Band bottom of a hexagonal array of antidots with space group P3c1

A particle in the infinite continuum has H = −∇²/(4π²) + V. The cell is spanned by two unit vectors 120° apart and a perpendicular one of length 0.8. With centres in fractional coordinates, V = 8 in balls of radius 0.17 centred at (0.1, 1/4, 0.6), (0.1, 0.85, 0.1), (0.15, 1/4, 0.1), (0.15, 0.9, 0.6), (3/4, 0.85, 0.6) and (3/4, 0.9, 0.1); V = 8 in balls of radius 0.08 centred at (1/3, 2/3, 1/4) and (1/3, 2/3, 3/4); and V = 0 elsewhere. Bound its least energy E₀.

Bounds are rounded outwards (lower ones down, upper ones up), and each term in a sum's upper bound is rounded up. Percentage widths come from the printed numbers.

The balls fill f = 6×(4π/3)×0.17³/(0.8×√3/2) ≈ 0.17822 and 2×(4π/3)×0.08³/(0.8×√3/2) ≈ 0.006191 of the cell. So ⟨V⟩ ≈ 1.4753, its variance is σ² ≈ 9.626, and 0 ≤ E₀ ≤ 1.476. Wave vectors are listed in the reciprocal basis, so exp(2πi G·r) is periodic for integers G = (h, j, l), and |G|² = (4/3)[h² + hj + j² + 1.171875l²]. The ground state is periodic, and every wave but the constant has kinetic energy t = |G|² ≥ 4/3. Temple's bound fails, since 4/3 doesn't exceed ⟨V⟩. Capping all those t at 4/3 lowers H to 4/3 + V minus 4/3 times the projector on the constant. So E is a lower bound if 4/3 + V − E is positive, with harmonic mean at least 4/3. At E = 0.215 that mean is 1/(0.17822/(4/3 + 7.785) + 0.006191/(4/3 + 7.785) + 0.815589/(4/3 − 0.215)) ≈ 1.3342.

The Fourier coefficients are V(G) = Σ V f F S, where F = 3(sin x − x cos x)/x³ at x = 2π|G| × radius, and S is the mean of exp(−2πi G·r) over the centres. Let w sum |V(G)|² over a set of equivalent G, so that by Parseval the w total σ². Among the first shells, it vanishes for (0, 0, 1), (1, 0, 1) and (0, 1, 1). Off the constant, H ≥ t, so by the Schur complement any E below 4/3 with Σ w/(t − E) ≤ ⟨V⟩ − E is a lower bound. Try E = −0.635, with F and w calculated from unrounded values:

G | count | t | x | F | S | w | w/(t + 0.635) ≤
(1, 0, 0) | 6 | 4/3 | 1.23, 0.58 | 0.856, 0.967 | 0.466 − 0.132i, −0.5 − 0.866i | 2.02425 | 1.0285
(1, 1, 0) | 6 | 4 | 2.14, 1.01 | 0.612, 0.903 | −0.149, 1 | 0.043308 | 0.0094
(2, 0, 0) | 6 | 16/3 | 2.47, 1.16 | 0.510, 0.872 | −0.333 − 0.634i, −0.5 + 0.866i | 1.49393 | 0.2504
(1, 1, 1) | 12 | 5.5625 | 2.52, 1.19 | 0.493, 0.866 | 0.104 + 0.143i, 0 | 0.18557 | 0.0300
(0, 0, 2) | 2 | 6.25 | 2.67, 1.26 | 0.446, 0.851 | 0.309 − 0.951i, −1 | 0.780533 | 0.1134

The remaining 5.0984, or 53% of σ², has t ≥ 331/48 and adds at most 0.6771. The total, 2.1088, is under ⟨V⟩ − E ≥ 2.1103, so E₀ ≥ −0.635, which is worse than 0.215, and even than min V.

Now keep all waves below t = Λ, and write [g] for a function's matrix in them. Schur's bound subtracts ([V²] − [V]²)/(Λ − E) from [V]. Capping the kinetic energy at Λ replaces [V] by [1/(Λ + V − E)]⁻¹ − Λ + E, since a positive g is at least [1/g]⁻¹. Either way, E is a lower bound if t plus that matrix has no eigenvalue below E.

waves | Λ | Ritz (upper) | Schur | capped | width/(⟨V⟩ − E₀) | time
1 | 4/3 | 1.48 | −1.70 | 0.21 | 134% | 6 ms
21 | 4 | 0.65 | −0.32 | 0.39 | 27% | 9 ms
47 | 6.90 | 0.57 | 0.34 | 0.45 | 13% | 14 ms
149 | 14.1 | 0.538 | 0.473 | 0.495 | 4.5% | 66 ms
393 | 26.9 | 0.530 | 0.508 | 0.511 | 2.0% | 1.1 s
977 | 148/3 | 0.5249 | 0.5170 | 0.5178 | 0.75% | 10 s

So 0.5178 ≤ E₀ ≤ 0.5249. The table's percentages take ⟨V⟩ − E₀ as 0.9504. From 149 waves on, the width falls about as Λ^−1.4. The Ritz state has kinetic energy 0.35, and 2.0% and 0.27% of its weight in the two sets of balls, which fill 18% and 0.62%.

Second-order perturbation theory has Σw/t ≈ 1.518188 + 0.010827 + 0.280112 + 0.033361 + 0.124885, plus at most 0.7394. Its energy, in [−1.232, −0.492], is provably too low.

At other strengths:

V scaled by | ⟨V⟩ | capped, one wave | E₀ from 393 waves
−1 | −1.475 | −6.950 | [−4.19, −4.03]
0.25 | 0.369 | 0.154 | [0.2570, 0.2605]
1 | 1.475 | 0.215 | [0.511, 0.530]
4 | 5.901 | 0.237 | [0.676, 0.731]